How much frustration a ferromagnet on the simplex-decorated square lattice survives, J = (−1, J₂, −0.5)

Spins 1/2 sit on the infinite square lattice with every site replaced by a fully connected group of sites, one for each of its bonds. Its 2D cell has four sites (A1 to A4), and A2(0,−1) is A2 shifted by (0,−1) cells. Each cell's eight bonds form three symmetry classes:
class 1, J₁ = −1: A1–A3, A1–A4, A2–A3, A2–A4 (making squares)
class 2, J₂ > 0: A1–A2, A3–A4 (making dimers)
class 3, J₃ = −0.5: A1–A2(0,−1), A3–A4(1,0) (making dimers)
H = Σ J Sᵢ·Sⱼ counts each bond once, with ħ = 1. Bound J₂*, the largest J₂ at which the fully polarized state is a ground state.

Bounds are rounded outwards (lower ones down, upper ones up). Gaps and percentages come from the printed bounds.

Let p₁, p₂, p₃ average the singlet projector Π = 1/4 − S·S by class. A cell's energy exceeds the polarized state's by 4p₁ − 2J₂p₂ + p₃. Three spins obey aΠ₁₂ + bΠ₂₃ ≥ Π₁₃/(1/a + 1/b) for a, b > 0, like conductances in series. The path A1–A4–A2 spans a class-2 bond. Sharing each ferromagnetic coupling among that path's symmetry copies gives 1 to each of its two class-1 bonds. So J₂* ≥ 1/(2 × 1) = 1/2.

To test a magnon, tilt the spins by small angles proportional to u = 1, −1, 0, 0 on A1, A2, A3, A4, changing sign with each step along the second axis. A bond's Π is then proportional to (Δu)², and by class Σ(Δu)² is 4 × 1² = 4, 4 and 0. So J₂* ≤ 4/4 = 1.

Each of these optimized states lies below the polarized one for J₂ over its entry, by interval arithmetic.
state | J₂* ≤
two magnons over 3000 nearby relative positions, with Bloch phases (180°, 180°) per cell | 0.686
three magnons over 9000 nearby relative positions, with Bloch phases (180°, 180°) per cell | 0.693
four magnons over 12000 nearby relative positions, with Bloch phases (0°, 0°) per cell | 0.658
one 16-site cluster, repeated by (2,0) (0,2), with p₂ = 0.99 | 0.610
one 16-site cluster joined by four 4-site gates, repeated by (2,0) (1,−2), with p₂ = 0.97 | 0.596

Spread the coefficients of 4p₁ − 2J₂p₂ + p₃ over a cluster to make an operator W, perhaps with added terms whose weights cancel over equivalent places. If W ≥ 0, then summing its symmetry copies shows that no state lies below the polarized one, so J₂* ≥ J₂. Here are six of 46 clusters tried with tuned weights, each the best trade-off of bound and simplicity in its size range, except V, picked as a weaker contrast:
I, a class-1 bond with its four neighbours: A1, A3, A2, A4, A2(0,−1), A4(1,0)
II, a tetrahedron with its four neighbours: A1, A2, A3, A4, A1(0,1), A2(0,−1), A3(−1,0), A4(1,0)
III, a class-3 bond with its six neighbours and two further sites: A1, A2(0,−1), A2, A1(0,−1), A1(0,1), A2(0,−2), A3, A4, A3(0,−1), A4(0,−1)
IV, A1 with its four neighbours and seven further sites: A1, A2(0,−1), A2, A1(0,−1), A1(0,1), A3, A4, A2(0,−2), A3(0,−1), A4(0,−1), A3(−1,0), A4(1,0)
V, a class-2 bond with its four neighbours and six further sites: A1, A2, A3, A4, A1(0,1), A2(0,−1), A1(0,−1), A2(0,1), A3(0,1), A3(0,−1), A4(0,1), A4(0,−1)
VI, a class-3 bond with its six neighbours and six further sites: A1, A2(0,−1), A2, A1(0,−1), A1(0,1), A2(0,−2), A3, A4, A3(0,−1), A4(0,−1), A3(−1,0), A4(1,0), A3(−1,−1), A4(1,−1)
The table has the best J₂ at which a search by Newton's method certified each, to 0.001, with the number of free weights in brackets.
cluster | sites | equal weights | tuned weights | added pair terms | added four-site terms | gap relative to 0.596 | seconds
I | 6 | 0.567 | 0.567 (2) | 0.568 (3) | 0.569 (9) | 4.5% | 0.3
II | 8 | 0.569 | none free | none free | none free | 4.5% | 0.3
III | 10 | 0.564 | 0.586 (3) | 0.586 (5) | 0.586 (15) | 1.7% | 2
IV | 12 | 0.555 | 0.586 (9) | 0.588 (24) | not run | 1.3% | 9
V | 12 | 0.555 | 0.583 (5) | 0.583 (8) | not run | 2.2% | 7
VI | 14 | 0.576 | 0.587 (4) | 0.589 (12) | not run | 1.2% | 17

At J₂ = 0.58, number the sites of III from 1 to 10 and share out these weights evenly:
Π, class 1, total 4: 2 over 1–7, 1–8, 2–9, 2–10; 2 over 3–7, 3–8, 4–9, 4–10
Π, class 2, total −1.16: −0.9 over 1–3, 2–4; −0.26 over 7–8, 9–10
Π, class 3, total 1: 0.5 over 1–2; 0.5 over 3–5, 4–6
Interval Cholesky factorization proves W ≥ 0.0057 outside the polarized multiplet, where it vanishes, so J₂* ≥ 0.58. The table's 0.586 comes from a separate certificate at that J₂, with the weights tuned to seven decimals.

The best lower bound is the table's entry for VI with added pair terms, whose certificate isn't printed. So 0.589 ≤ J₂* ≤ 0.596. Cluster VI closes 93% of the distance from 0.5 to 0.596. The softest single magnon found would put the threshold at 1.000, which the state of one 16-site cluster joined by four 4-site gates proves too high by at least 0.404.